The ground-state spin of Cr₅Gd as a triangle with a dangling site on each vertex

Sites 1, 3, 4, 5, 6 are Cr³⁺ (s = 3/2); site 2 is Gd³⁺ (s = 7/2). H = Σ J Sᵢ·Sⱼ over 6 bonds (model values, cm⁻¹):
J = 16 on 1–3
J = 8 on 1–4, 3–6
J = 2 on 1–2, 2–3
J = 1 on 2–5
Without diagonalizing, which total spin from 0 to 11 has the least energy E(S)? M is the total Sᶻ.

Bounds are rounded outwards (lower ones down, upper ones up). Differences and the percentage come from the printed bounds.

Lieb–Mattis fails on the loop 1–2–3–1, with its 3 antiferromagnetic bonds. A best collinear state turns 2, 3, 4 down and frustrates 2–3, for an energy −98.25 + 2×10.5 = −77.25 and |M| = 2.

S(A) sums the spins on the sites A, and a ⊗ b → c gives the sizes of two spins and of their sum. In a coupled state Sᵢ acts as gᵢS(A) (projection theorem), with g = 1 at first. Joining A to B adds the energy K times the product S(A)·S(B), where K = Σ J gᵢgⱼ over the bonds between them:
  Align S(1,6) to 3: g = 1/2.
  Align S(3,4) to 3: g = 1/2.
  S₂ with S₅, 7/2 ⊗ 3/2 → 2: product (6 − 15.75 − 3.75)/2 = −6.75, K = 1, energy −6.75.
  S(1,6) with S(3,4), 3 ⊗ 3 → 0: product (0 − 12 − 12)/2 = −12, K = 16×(1/2)×(1/2) + 2×8×(1/2)×(1/2) = 8, energy −96.
So min E ≤ −6.75 − 96 = −102.75, with S = 2 carried by S(2,5). A matrix-product state certifies E(2) ≤ −103.79. Any sector with a lower bound above that is out.

Split H − 10M into solvable pieces, whose minima add up to a lower bound. M′ is a piece's own M:
  3 S₁·S₃ is least at 3/2 ⊗ 3/2 → 0: 3×(−3.75) = −11.25
  2.5 S₁·S₄ − 5M′ is least at 3/2 ⊗ 3/2 → 1: 2.5×(−2.75) − 5×1 = −11.875; likewise S₃·S₆
  S₂·S₅ − 5M′ is least at 7/2 ⊗ 3/2 → 4: 0.25 − 5×4 = −19.75
  5.5 S₁·S(3,4) is least at 3/2 ⊗ 3 → 3/2: 5.5×(−6) = −33; likewise S₃·S(1,6)
  S(1,2,3)² − 5M′ is least at spin 3/2: 3.75 − 5×(3/2) = −3.75
Bonds in several pieces get their full J: 2×5.5 + 3 + 2 = 16 on 1–3; 5.5 + 2.5 = 8 on 1–4 (and bonds equivalent by symmetry). The pieces' fields total 2×5 = 10 on 1, 2, 3; 5 on 4, 5, 6. The field missing on single spins costs at most 3×5×(3/2) = 22.5. Subtract the squares' s(s+1) terms, 23.25. The sum is −11.25 − 2×11.875 − 19.75 − 2×33 − 3.75 − 22.5 − 23.25 = −170.25, so at M = S, E(S) ≥ −170.25 + 10S. That reaches −103.79 at S ≈ 6.65, and excludes S ≥ 7.

A moment bound minimizes ⟨H⟩ requiring only ⟨O†O⟩ ≥ 0 for spin polynomials O of a given degree (at degree 3, scalars and vectors on connected sites), and that S² acts as S(S+1) in the moments used. Optimality adds two facts about a sector's lowest state: ⟨[H, Sᵢ·Sⱼ×Sₖ]⟩ = 0, and ⟨[O, [H, O]]⟩ ≥ 0 for O = Σ c Sᵢ·Sⱼ. Certified bounds on E(S) (costs are for S = 2), with a dash where one wasn't run:
S | multiplets | degree 1 (9 moments, <0.1 s) ≥ | degree 2 (75, <0.1 s) ≥ | + optimality (75, <0.1 s) ≥ | + degree 3 (185, 0.2 s) ≥ | trial ≤
0 | 30 | −121.25 | −93.65 | – | – | –
1 | 86 | −128.89 | −100.76 | −100.74 | −100.49 | −100.47
2 | 130 | −129.30 | −104.36 | −104.19 | −103.80 | −103.79
3 | 154 | −126.89 | −102.17 | −102.09 | −101.52 | −100.82
4 | 155 | −123.64 | −98.84 | – | – | –
5 | 135 | −119.57 | −94.67 | – | – | –
6 | 101 | −114.66 | −89.65 | – | – | –
The spins not listed are already excluded.

Degree 1 removes none; degree 2 removes S = 0, 1 and 3 to 6. E(2) is enclosed to 0.01 cm⁻¹ (0.0096% of 103.79). So the ground state has S = 2, as the collinear state suggests. The lowest level of another spin lies between −101.52 + 103.79 = 2.27 and −100.82 + 103.8 = 2.98 cm⁻¹ higher.

Uncertified mean ⟨Sᶻᵢ⟩ at M = S = 2 in the last relaxation (trial state in brackets): −0.10 (−0.10) on {1,3}, 2.99 (2.99) on {2}, 0.11 (0.11) on {4,6}, −1.00 (−1.00) on {5}. Over all sites they add up to M, apart from rounding.